Bottom of the lowest band, from local energies, in a body-centred tetragonal lattice with space group I4₁/amd

A particle in the infinite continuum has H = −∇² + V, where

V = −10 C₁
C₁ = cos 2x sin y sin z + cos x cos 2y cos z

The coordinates are the phases bᵢ·r of the conventional cell's reciprocal basis, so ∇² = ∂x² + ∂y² + 0.75∂z², with energies in units of ħ²b₁²/2m. Reciprocal vectors G = (h, j, l) have integer entries with h + j + l even, and |G|² = h² + j² + 0.75l². Bound the least energy E₀, which is measured from V's mean.

Bounds are rounded outwards (lower ones down, upper ones up). Percentages come from the printed numbers.

Term by term V ≥ −(10×2) = −20, and subdividing the cell proves V ≥ v = −14.2. To improve on E₀ ≥ −14.2, write H = (∇ + ∇S)†·(∇ + ∇S) + ε, with S real and periodic. Here ε = V + ∇²S − |∇S|² is the local energy of exp(−S). The first term is nonnegative and annihilates exp(−S), so min ε ≤ E₀ ≤ max ε (Barta).

Build S from C₁. Each symmetrized wave C below has −∇²C = tC, so its coefficient in ∇Cᵢ·∇Cⱼ is that in CᵢCⱼ times (tᵢ + tⱼ − t)/2.

wave | t | size at most
C₁ | 5.75 | 2
C₂ = cos 2x − cos 2y | 4 | 2
C₃ = cos x sin y sin 2z | 5 | 1
C₄ = cos 2x cos 2z + cos 2y cos 2z | 7 | 2
C₅ = cos 3x sin y sin 2z − cos x sin 3y sin 2z | 13 | 2
C₆ = cos 4x + cos 4y | 16 | 2
C₇ = cos 4x cos 2z − cos 4y cos 2z | 19 | 2
C₈ = cos 4x cos 2y − cos 2x cos 4y | 20 | 2
C₉ = cos 3x sin 3y sin 2z | 21 | 1
C₁₀ = cos 4x cos 2y cos 2z + cos 2x cos 4y cos 2z | 23 | 2

C₁² = 1/4 + (1/8) C₂ − (1/4) C₃ + (1/8) C₄ − (1/4) C₅ + (1/8) C₆ − (1/8) C₇ − (1/8) C₈ + (1/4) C₉ + (1/8) C₁₀, so |∇C₁|² = 23/16 + (15/32) C₂ − (13/16) C₃ + (9/32) C₄ + (3/16) C₅ − (9/32) C₆ + (15/32) C₇ + (17/32) C₈ − (19/16) C₉ − (23/32) C₁₀

For S = s₁C₁, ε has mean −1.4375 s₁², and its terms include C₁ times −10 − 5.75 s₁.

The coefficient −40/23 would make ∇²S cancel V. Tuned for a term-by-term estimate, S = −0.62 C₁ gives
ε = −0.552575 − 6.435 C₁ − 0.1801875 C₂ + 0.312325 C₃ − 0.1081125 C₄ − 0.072075 C₅ + 0.1081125 C₆ − 0.1801875 C₇ − 0.2042125 C₈ + 0.456475 C₉ + 0.2762875 C₁₀.
The waves add up to at most 15.898 in size, so E₀ ≥ −16.46, which is no better than v.

Tuned for the true minimum, S = −0.95 C₁ gives
ε = −1.29734375 − 4.5375 C₁ − 0.423046875 C₂ + 0.73328125 C₃ − 0.253828125 C₄ − 0.16921875 C₅ + 0.253828125 C₆ − 0.423046875 C₇ − 0.479453125 C₈ + 1.07171875 C₉ + 0.648671875 C₁₀.
Subdivision proves −6.89 ≤ ε ≤ 6.5 everywhere.

Since min ε is concave in S, it can be maximized numerically, and then proved by subdivision. The listed waves join S in order of their terms' sizes in the last ε above. The shortfall is measured from the upper end of −4.654 ≤ E₀ ≤ −4.653, which Ritz's method and a Schur complement give in 658 fully symmetric functions (the ground state is positive, so it has that symmetry).

waves in S | rounded coefficient of C₁ | E₀ ≥ | relative shortfall | time
C₁ | −0.96 | −6.89 | 48% | 0.2 s
+ C₉, C₁₀ | −1.2 | −6.27 | 35% | 1.6 s
+ C₂, C₇, C₈ | −1.3 | −5.86 | 26% | 0.7 s
+ C₃, C₄, C₅, C₆ | −1.1 | −5.20 | 12% | 0.7 s
+ 10 more from the previous row's ε | −1.2 | −4.87 | 4.7% | 1.2 s

Add one wave to C₁ and optimize again, for six of the nine others. C₂ with a rounded coefficient of −0.25 gives E₀ ≥ −6.69 (removing 8.9% of the shortfall), C₃ with 0.23 gives −6.55 (15%), C₇ with −0.025 gives −6.62 (12%), C₈ with −0.055 gives −6.44 (20%), C₉ with 0.060 gives −6.62 (12%) and C₁₀ with 0.039 gives −6.62 (12%).

Second-order perturbation theory gives −10²×(1/4)/5.75 ≈ −4.348, which is provably too high, by about 6.6% of |E₀|.